Order of two Bloch levels at Γ in a simple cubic lattice with space group Pa3̄

A particle in the infinite continuum has H = −∇² + V, with

V = −C₁ − 0.2 C₂ + 0.3 C₃
C₁ = cos x cos y cos z
C₂ = cos 2x + cos 2y + cos 2z
C₃ = sin 2x cos y sin z + cyclic

Lengths are in units of a/2π and energies of (2πħ/a)²/2m, for a cube of side a. Reciprocal vectors G = (h, j, l) have integer entries, and |G|² = h² + j² + l².

At Bloch vector k = (0, 0, 0), sector A is even under (x, y, z) → (x, −y + π, z + π), and odd under (−x + π, y + π, z) and (x + π, y, −z + π). Sector B is even under (−x + π, y + π, z) and (x, −y + π, z + π), and odd under (x + π, y, −z + π). Bound their lowest levels, E_A and E_B, and Δ = E_B − E_A. “+ cyclic” adds the two images, under x → y → z → x, of all the terms before it in its sum.

Bounds are rounded outwards (lower ones down, upper ones up), and each term in a sum's upper bound is rounded up. Percentages, and bounds on Δ for this V, come from the printed numbers.

Term by term V ≥ −(1×1 + 0.2×3 + 0.3×3) = −2.5, and subdividing the cell proves V ≥ v = −1.61.

Sector A has symmetrized waves of kinetic energy 1, 2, 2, …, of which eleven are needed.

function | kinetic energy t | mean square
f₁ = cos x | 1 | 1/2
f₂ = cos y cos z | 2 | 1/4
f₃ = sin x cos y sin z | 3 | 1/8
f₄ = cos x cos 2y | 5 | 1/4
f₅ = cos x cos 2z | 5 | 1/4
f₆ = sin y sin 2z | 5 | 1/4
f₇ = cos 2x cos y cos z | 6 | 1/8
f₈ = cos 3x | 9 | 1/2
f₉ = sin 2x sin 2y cos z | 9 | 1/8
f₁₀ = cos 2x sin y sin 2z | 9 | 1/8
f₁₁ = sin 3x cos y sin z | 11 | 1/8

C₁f₁ = (1/2) f₂ + (1/2) f₇
C₂f₁ = (1/2) f₁ + f₄ + f₅ + (1/2) f₈
C₃f₁ = (1/2) f₃ + (1/2) f₆ + (1/2) f₉ + (1/2) f₁₀ + (1/2) f₁₁
Vf₁ = −0.1 f₁ − 0.5 f₂ + 0.15 f₃ − 0.2 f₄ − 0.2 f₅ + 0.15 f₆ − 0.5 f₇ − 0.1 f₈ + 0.15 f₉ + 0.15 f₁₀ + 0.15 f₁₁

So f₁ has energy θ = 1 − 0.1 = 0.9, and squared couplings (after normalization) w₂ = 0.5²/2 = 0.125, w₃ = 0.15²/4 = 0.005625, w₄ = 0.2²/2 = 0.02, w₅ = 0.2²/2 = 0.02, w₆ = 0.15²/2 = 0.01125, w₇ = 0.5²/4 = 0.0625, w₈ = 0.1² = 0.01, w₉ = 0.15²/4 = 0.005625, w₁₀ = 0.15²/4 = 0.005625 and w₁₁ = 0.15²/4 = 0.005625. W = V − v is nonnegative with mean 1.51 in f₁, so Cauchy–Schwarz gives W ≥ |Wf₁⟩⟨Wf₁|/⟨f₁, Wf₁⟩ (Aronszajn). This rank-one term lifts the lowest level of −∇² + v from −0.61 to at least E, for any E between that and the next level, 0.39, at which Σ w/(t + v − E) ≤ 1.51²/(E + 0.61) − 1.51. At E = 0.26 the left side is 0.125/0.13 + 0.005625/1.13 + 0.05125/3.13 + 0.0625/4.13 + 0.02125/7.13 + 0.005625/9.13 ≤ 0.962 + 0.005 + 0.017 + 0.016 + 0.003 + 0.001 = 1.004 and the right is at least 1.11, so E_A ≥ 0.26. V averages −0.2 in f₂, so f₁ + u f₂ has energy (0.9 − 0.5 u + 0.9 u²)/(1 + 0.5 u²), and u = 0.49 gives E_A ≤ 0.78.

Sector B starts at t = 1, 2, 3, …, of which ten are needed.

function | t | mean square
g₁ = sin x | 1 | 1/2
g₂ = cos x cos y sin z | 3 | 1/8
g₃ = sin x cos 2y | 5 | 1/4
g₄ = sin x cos 2z | 5 | 1/4
g₅ = sin 2y cos z | 5 | 1/4
g₆ = sin 2x cos y cos z | 6 | 1/8
g₇ = sin 3x | 9 | 1/2
g₈ = cos 2x sin 2y cos z | 9 | 1/8
g₉ = sin 2x sin y sin 2z | 9 | 1/8
g₁₀ = cos 3x cos y sin z | 11 | 1/8

C₁g₁ = (1/2) g₆
C₂g₁ = −(1/2) g₁ + g₃ + g₄ + (1/2) g₇
C₃g₁ = (1/2) g₂ + (1/2) g₅ − (1/2) g₈ + (1/2) g₉ − (1/2) g₁₀
Vg₁ = 0.1 g₁ + 0.15 g₂ − 0.2 g₃ − 0.2 g₄ + 0.15 g₅ − 0.5 g₆ − 0.1 g₇ − 0.15 g₈ + 0.15 g₉ − 0.15 g₁₀

Here θ = 1 + 0.1 = 1.1, and w₂ = 0.15²/4 = 0.005625, w₃ = 0.2²/2 = 0.02, w₄ = 0.2²/2 = 0.02, w₅ = 0.15²/2 = 0.01125, w₆ = 0.5²/4 = 0.0625, w₇ = 0.1² = 0.01, w₈ = 0.15²/4 = 0.005625, w₉ = 0.15²/4 = 0.005625 and w₁₀ = 0.15²/4 = 0.005625. Now W has mean 1.71, and E = 0.38 lies between −0.61 and 0.39. The sum is 0.005625/1.01 + 0.05125/3.01 + 0.0625/4.01 + 0.02125/7.01 + 0.005625/9.01 ≤ 0.006 + 0.018 + 0.016 + 0.004 + 0.001 = 0.045, against 1.71²/0.99 − 1.71 ≥ 1.243, so E_B ≥ 0.38. V averages −0.2 in g₆, so g₁ + u g₆ has energy (1.1 − 0.25 u + 1.45 u²)/(1 + 0.25 u²), and u = 0.11 gives E_B ≤ 1.09.

So far −0.4 ≤ Δ ≤ 0.83, which leaves the order open. Now let P project on a sector's n functions of least kinetic energy, listed above or not. Ritz's upper bound ignores the rest. Schur's lower bound keeps the couplings to them, but lowers V to −1.61 among them. Aronszajn's lowers W = V + 1.61 ≥ 0 to WP(PWP)⁻¹PW, and also bounds the second level, which Temple's inequality needs.

sector | n | Ritz (upper) | Schur | Aronszajn | Temple | (upper − best lower)/splitting | time
A | 1 | 0.90 | 0.20 | 0.26 | no bound | 189% | 5 ms
A | 3 | 0.778 | 0.704 | 0.709 | 0.423 | 20% | 4 ms
A | 7 | 0.751 | 0.720 | 0.721 | 0.635 | 8.9% | 6 ms
A | 19 | 0.72825 | 0.72734 | 0.72735 | 0.72063 | 0.27% | 6 ms
A | 43 | 0.7274726 | 0.7274624 | 0.7274625 | 0.7273082 | 0.0030% | 11 ms
A | 100 | 0.72746320 | 0.72746317 | 0.72746317 | 0.72746278 | 8.9×10⁻⁶% | 33 ms
B | 1 | 1.10 | 0.38 | 0.38 | no bound | 213% | 4 ms
B | 3 | 1.097 | 1.052 | 1.053 | 0.925 | 13% | 4 ms
B | 7 | 1.084 | 1.059 | 1.059 | 0.973 | 7.4% | 4 ms
B | 16 | 1.06620 | 1.06548 | 1.06548 | 1.05914 | 0.21% | 5 ms
B | 38 | 1.065605 | 1.065591 | 1.065591 | 1.065360 | 0.0041% | 8 ms
B | 86 | 1.06559284 | 1.06559282 | 1.06559282 | 1.06559241 | 5.9×10⁻⁶% | 20 ms

Hence 0.33812962 ≤ Δ ≤ 0.33812967, and A is lower. Among all the levels at this k (uncertified), E_A is shared by bands 2 to 4 and E_B is shared by bands 5 to 7.

First-order perturbation theory gives Δ = 0.2. Second order gives 0.9 − 0.125/1 − 0.005625/2 − 0.05125/4 − 0.0625/5 − 0.02125/8 − 0.005625/10 ≈ 0.74366 for A, which is provably too high, by about 4.8% of |Δ|. For B it gives 1.1 − 0.005625/2 − 0.05125/4 − 0.0625/5 − 0.02125/8 − 0.005625/10 ≈ 1.06866, which is provably too high, by about 0.91% of |Δ|.

By Hellmann–Feynman, ⟨C⟩ is a level's slope in that term's amplitude. The means in the converged states are uncertified, and the last column is proved.

term | mean in f₁ | in state A | in g₁ | in state B | Δ without the term
C₁ | 0 | 0.28 | 0 | 0.03 | [0.198, 0.199]
C₂ | 1/2 | 0.75 | −1/2 | −0.37 | [0.114, 0.115]
C₃ | 0 | −0.04 | 0 | −0.05 | [0.339, 0.340]